Bottom of the lowest band, from local energies, in a simple cubic lattice with space group P2₁3

A particle in the infinite continuum has H = −∇² + V, where

V = 3 C₁ − 2 C₂
C₁ = cos(2x + y) − cos(2x − y) + cyclic
C₂ = sin(2x + z) + sin(2x − z) + cyclic

Lengths are in units of a/2π and energies of (2πħ/a)²/2m, for a cube of side a. Reciprocal vectors G = (h, j, l) have integer entries, and |G|² = h² + j² + l². Bound the least energy E₀, which is measured from V's mean. “+ cyclic” adds the two images, under x → y → z → x, of all the terms before it in its sum.

Bounds are rounded outwards (lower ones down, upper ones up). Percentages come from the printed numbers.

Term by term V ≥ −(3×6 + 2×6) = −30, and subdividing the cell proves V ≥ v = −21.3. To improve on E₀ ≥ −21.3, write H = (∇ + ∇S)†·(∇ + ∇S) + ε, with S real and periodic. Here ε = V + ∇²S − |∇S|² is the local energy of exp(−S). The first term is nonnegative and annihilates exp(−S), so min ε ≤ E₀ ≤ max ε (Barta).

Build S from C₁ and C₂. Each symmetrized wave C below has −∇²C = tC, so its coefficient in ∇Cᵢ·∇Cⱼ is that in CᵢCⱼ times (tᵢ + tⱼ − t)/2.

wave | t | size at most
C₁ | 5 | 6
C₂ | 5 | 6
C₃ = sin(x + y) + sin(x − y) + cyclic | 2 | 6
C₄ = cos 2x + cos 2y + cos 2z | 4 | 3
C₅ = sin 2x cos y sin z + cyclic | 6 | 3
C₆ = sin(3x + y) + sin(3x − y) + cyclic | 10 | 6
C₇ = sin(3x + z) − sin(3x − z) + cyclic | 10 | 6
C₈ = sin 2x sin 2y sin 2z | 12 | 1
C₉ = sin 3x sin 2y cos z + cyclic | 14 | 3
C₁₀ = cos 3x sin y sin 2z + cyclic | 14 | 3
C₁₁ = cos 4x + cos 4y + cos 4z | 16 | 3
C₁₂ = cos 4x sin y cos z + cyclic | 18 | 3
C₁₃ = sin(3x + 3y) + sin(3x − 3y) + cyclic | 18 | 6
C₁₄ = cos(4x + 2y) + cos(4x − 2y) + cyclic | 20 | 6
C₁₅ = cos(4x + 2z) + cos(4x − 2z) + cyclic | 20 | 6

C₁² = 3 − C₄ + 4 C₅ − 4 C₁₀ − C₁₁ + (1/2) C₁₄, so |∇C₁|² = 15 − 3 C₄ + 8 C₅ + 8 C₁₀ + 3 C₁₁ − (5/2) C₁₄
C₁C₂ = −(3/2) C₃ − (1/2) C₆ + (1/2) C₇ − 6 C₈ + 2 C₁₂ + (1/2) C₁₃, so ∇C₁·∇C₂ = −6 C₃ + 6 C₈ − 8 C₁₂ − 2 C₁₃
C₂² = 3 + C₄ + 4 C₅ + 4 C₉ − C₁₁ − (1/2) C₁₅, so |∇C₂|² = 15 + 3 C₄ + 8 C₅ − 8 C₉ + 3 C₁₁ + (5/2) C₁₅

For S = s₁C₁ + s₂C₂, ε has mean −15 s₁² − 15 s₂², and its terms include C₁ times 3 − 5 s₁ and C₂ times −2 − 5 s₂.

The coefficients 0.6 and −0.4 would make ∇²S cancel V. Tuned for a term-by-term estimate, S = 0.091 C₁ − 0.091 C₂ gives
ε = −0.24843 + 2.545 C₁ − 1.545 C₂ − 0.099372 C₃ − 0.132496 C₅ + 0.099372 C₈ + 0.066248 C₉ − 0.066248 C₁₀ − 0.049686 C₁₁ − 0.132496 C₁₂ − 0.033124 C₁₃ + 0.0207025 C₁₄ − 0.0207025 C₁₅.
The waves add up to at most 27.025 in size, so E₀ ≥ −27.28, which is no better than v.

Tuned for the true minimum, S = 0.27 C₁ − 0.18 C₂ gives
ε = −1.5795 + 1.65 C₁ − 1.1 C₂ − 0.5832 C₃ + 0.1215 C₄ − 0.8424 C₅ + 0.5832 C₈ + 0.2592 C₉ − 0.5832 C₁₀ − 0.3159 C₁₁ − 0.7776 C₁₂ − 0.1944 C₁₃ + 0.18225 C₁₄ − 0.081 C₁₅.
Subdivision proves −12.06 ≤ ε ≤ 11.8 everywhere.

Since min ε is concave in S, it can be maximized numerically, and then proved by subdivision. The listed waves join S in order of their terms' sizes in the last ε above. The shortfall is measured from the upper end of −9.727 ≤ E₀ ≤ −9.726, which Ritz's method and a Schur complement give in 542 fully symmetric functions (the ground state is positive, so it has that symmetry).

waves in S | rounded coefficients of C₁, C₂ | E₀ ≥ | relative shortfall | time
C₁ and C₂ | 0.27, −0.19 | −12.06 | 24% | 0.2 s
+ C₃, C₅ | 0.27, −0.16 | −11.23 | 15% | 1.7 s
+ C₁₀, C₁₂, C₁₃ | 0.35, −0.23 | −10.55 | 8.5% | 0.8 s
+ C₄, C₆, C₇, C₈, C₉, C₁₁, C₁₄, C₁₅ | 0.33, −0.23 | −10.29 | 5.8% | 1.0 s

Add one wave to C₁ and C₂ and optimize again, for six of the 13 others. C₃ with a rounded coefficient of −0.12 gives E₀ ≥ −11.56 (removing 21% of the shortfall), C₅ with −0.18 gives −11.34 (31%), C₁₀ with −0.063 gives −11.74 (14%), C₁₂ with −0.078 gives −11.32 (32%), C₁₃ with −0.031 gives −11.59 (20%) and C₁₄ with 0.018 gives −11.32 (32%).

Second-order perturbation theory gives −3²×3/5 − 2²×3/5 ≈ −7.800, which is provably too high, by about 20% of |E₀|.